Two electrons in an elliptic quantum dot in a magnetic field

Two electrons in a trap with frequencies 1 and 2, and a magnetic field of cyclotron frequency 1.5, have the relative Hamiltonian H = p² + ¼[1.5625x² + 4.5625y²] − 0.75L + λ/r on ℝ², in oscillator units, with λ = 6 and L the angular momentum. E₁ ≤ E₂ ≤ … are its triplet levels that are odd under inversion.

Bounds, including ρ, are rounded outwards (lower ones down, upper ones up), and the starting bound on E₉ is lowered by a further 0.001. Gaps come from the printed numbers.

At λ = 0 the modes have frequencies ½[√(3² + 1.5²) ∓ √(1² + 1.5²)], so the levels 0.77566(i + ½) + 2.57844(j + ½), with i + j odd, begin with 2.4527 at (1, 0), 4.0040 at (3, 0), 4.2555 at (0, 1), 5.5554 at (5, 0), 5.8068 at (2, 1), 7.1067 at (7, 0), 7.3581 at (4, 1), 7.6096 at (1, 2) and 8.6580 at (9, 0). The tangent 6/r ≥ 9/2.45 − 3r²/2.45³ takes 0.8160 off each squared trap frequency, leaving modes 0.3260 and 2.3477. So E₁ ≥ 5.336 from 3.6735 + 1.5 × 0.3260 + 0.5 × 2.3477 and E₂ ≥ 5.988 from 3.6735 + 3.5 × 0.3260 + 0.5 × 2.3477.

Trial functions are rᵏ exp(ilθ) exp(−0.4r²), with θ the angle from the x axis and |l| ≤ k ≤ D. H sends rᵏ to (l² − k²)rᵏ⁻² + λrᵏ⁻¹ + (1.6k + 1.6 − 0.75l)rᵏ + (0.500625 − 0.75 cos²θ)rᵏ⁺², and between l = −1, 1 and 3, cos²θ has diagonal 1/2, 1/2, 1/2 and couplings 1/4 and 1/4.

Levels rise with λ, and if Eₙ₊₁ ≥ ρ, a state with mean η < ρ and variance σ² proves Eₙ ≥ η − σ²/(ρ − η). So start from E₉ ≥ 8.657, and raise λ while the Ritz value of E₈ (D = 28) stays under that.
λ | Ritz values just below η | η − σ²/(ρ − η) | from here on
1.5 | 6.18, 6.66, 7.63, 8.07 | 8.5598 − (3.2×10⁻⁸)/(8.657 − 8.5598) | E₈ ≥ 8.559
2.4 | 6.06, 6.55, 7.14, 7.95 | 8.4905 − (2.7×10⁻⁷)/(8.559 − 8.4905) | E₇ ≥ 8.49
3.8 | 5.90, 6.94, 7.15, 7.84 | 8.4318 − (7.0×10⁻⁶)/(8.49 − 8.4318) | E₆ ≥ 8.431
4.9 | 5.32, 6.42, 7.48, 7.72 | 8.3589 − (7.5×10⁻⁹)/(8.431 − 8.3589) | E₅ ≥ 8.358
6 | 5.82, 6.91, 7.94 | 8.3159 − (2.4×10⁻⁷)/(8.358 − 8.3159) | E₄ ≥ 8.315

At λ = 6, take ρ = 8.315. On the lowest three Ritz vectors, each negative eigenvalue μ of H − ρ against (H − ρ)² gives one of Lehmann's lower bounds ρ + 1/μ, from E₃ down. E₁'s gap is relative to its Coulomb shift 3.36.
D | functions | E₃ | E₂ | E₁ | σ² for E₁ | gap | time
4 | 12 | [6.47, 8.37] | [5.43, 7.82] | ≤ 6.049 | 0.45 | – | 10 ms
6 | 24 | [7.08, 8.25] | [5.93, 7.26] | [4.82, 5.88] | 0.19 | 32% | 10 ms
8 | 40 | [7.28, 8.17] | [6.13, 7.03] | [5.69, 5.83] | 0.061 | 4.2% | 20 ms
12 | 84 | [7.44, 7.99] | [6.852, 6.917] | [5.8142, 5.8159] | 0.0028 | 0.051% | 40 ms
16 | 144 | [7.888, 7.941] | [6.9078, 6.9094] | [5.815434, 5.815461] | 6.4×10⁻⁵ | 0.00080% | 80 ms
24 | 312 | [7.938273, 7.938324] | [6.90910420, 6.90910475] | [5.815454714, 5.815454720] | 1.1×10⁻⁸ | 1.8×10⁻⁷% | 0.22 s
For E₁ alone, ρ = 5.988 would have served too. E₁'s trial state has weights 0.0024, 0.0629, 0.4579, 0.3486, 0.1043, 0.0203, 0.0031, 0.0004 in l = −3, −1, 1, 3, 5, 7, 9, 11, and under 0.0001 in each other l.